Temple's bound with a proved gap for a 2×8 ladder in the Hubbard model

The 16 sites have one orbital each, and the 22 bonds are 1–2–…–8, 9–10–…–16, 1–9, 2–10, 3–11, 4–12, 5–13, 6–14, 7–15 and 8–16. The Hamiltonian is H = −Σ tᵢⱼhᵢⱼ + U Σ nᵢ↑nᵢ↓, where hᵢⱼ = Σσ (c†ᵢσ cⱼσ + h.c.) hops along a bond. The hopping tᵢⱼ is 1.5 on 4–12 and 5–13, and 1 on the other bonds, with U = 8.

With four electrons and total spin 0, this finite lattice model has 5,440 multiplets, with energies E₀ ≤ E₁ ≤ …. We bound E₀ from both sides, using only products of the Hamiltonian with vectors.

Bounds are rounded outwards: lower ones (including Temple's ρ) down, and upper ones (the mean energies) up. Differences and percentages come from the printed numbers.

Temple's inequality says that a state with mean energy m and variance σ² gives E₀ ≥ m − σ²/(ρ − m), provided that m < ρ ≤ E₁. It follows from ⟨(H − E₀)(H − ρ)⟩ ≥ 0. A Ritz value for E₁ is an upper bound, so it can't serve as ρ. But the repulsion is positive, so no level Eⱼ falls as U grows, and at U = 0 all are known. The one-electron levels are ±3.1453, ±2.5647, ±2.1368, ±1.4596, ±0.7285, ±0.7119, ±0.5106 and ±0.1876. Listing their occupations from the lowest up, the free singlets begin:

level | occupations | energy
E₀ | 22 | −11.4200
E₁ | 211 | −10.9921
E₂ | 202 | −10.5642
E₃ | 121 | −10.4115
E₄ | 2101 | −10.3149
E₅ | 112 | −9.9836

The free E₁ gives ρ = −10.993, but at U = 8 the best trial state has m = −10.478459, which is above it. So start from E₅ ≥ −9.984 and raise U in steps, with the start and the steps planned from the numerical low spectrum up to the final U. Eⱼ ≥ x means that at most j levels lie below x, so finding i of them in a window under x leaves at most j − i below the window, there and at all larger U. Residuals verify each value to 10⁻⁴ (0.1 s in all, without the planning).

U | known | eigenvalues found below that | conclusion
1.15 | E₅ ≥ −9.984 | −9.9915 | E₄ ≥ −9.992
1.85 | E₄ ≥ −9.992 | −10.0016 | E₃ ≥ −10.002
3.4 | E₃ ≥ −10.002 | −10.0093 | E₂ ≥ −10.010
5.9 | E₂ ≥ −10.010 | −10.0195 | E₁ ≥ −10.020

So ρ = −10.020 is valid at U = 8, whereas such a chain from E₃ or E₄ is estimated to end near −10.43 or −10.35. The trial states are Lanczos vectors grown from the free ground singlet, which has Σ⟨nᵢ↑nᵢ↓⟩ = 4×0.0022 + 4×0.0155 + 4×0.0231 + 4×0.0313 = 0.2884, and so m ≈ −11.4200 + 8×0.2884. The tridiagonal matrix begins with −9.11, 3.00, 8.50, 4.97, 2.20 on its diagonal and 3.89, 4.61, 10.43, 5.61 beside it. Lehmann's bound is Temple's for the vector of the same Krylov space that makes it highest. Widths are shares of the 1.37 that m gains in all.

Lanczos steps | m ≥ E₀ | σ² | ρ − m | Temple | width | Lehmann | width
0 | −9.112 | 15.1 | −0.908 | no bound | – | no bound | –
1 | −10.253 | 1.68 | 0.233 | −17.5 | 529% | −17.1 | 500%
2 | −10.350 | 0.595 | 0.330 | −12.16 | 132% | −11.68 | 97%
3 | −10.414 | 0.216 | 0.394 | −10.97 | 41% | −10.79 | 27%
4 | −10.437 | 0.159 | 0.417 | −10.82 | 28% | −10.62 | 13%
6 | −10.467 | 0.0531 | 0.447 | −10.59 | 9.0% | −10.514 | 3.4%
8 | −10.476 | 0.0120 | 0.456 | −10.503 | 2.0% | −10.489 | 0.95%
10 | −10.47789 | 0.00264 | 0.45789 | −10.4837 | 0.42% | −10.4808 | 0.21%
12 | −10.47831 | 0.000501 | 0.45831 | −10.4795 | 0.087% | −10.47891 | 0.044%
15 | −10.478419 | 0.000132 | 0.458419 | −10.47871 | 0.021% | −10.478514 | 0.0069%
20 | −10.478459 | 0.0000084 | 0.458459 | −10.478478 | 0.0014% | −10.478466 | 0.00051%

Taking E₀ ≈ −10.478459, after four steps the upper bound is off by 0.041 and Temple's by 0.34. The inequality allows the admixed states to sit at ρ, 0.458 above E₀, while their typical excitation energy σ²/(m − E₀) is 0.159/0.041 ≈ 3.9. The numerical E₁ ≈ −9.891 in place of ρ would narrow Temple's last bracket by a factor of 1.28. Temple's last bound is −10.478478, and Lehmann's best gives −10.478466 ≤ E₀ ≤ −10.478459. This singlet is nondegenerate, with the next at least 0.458459 higher.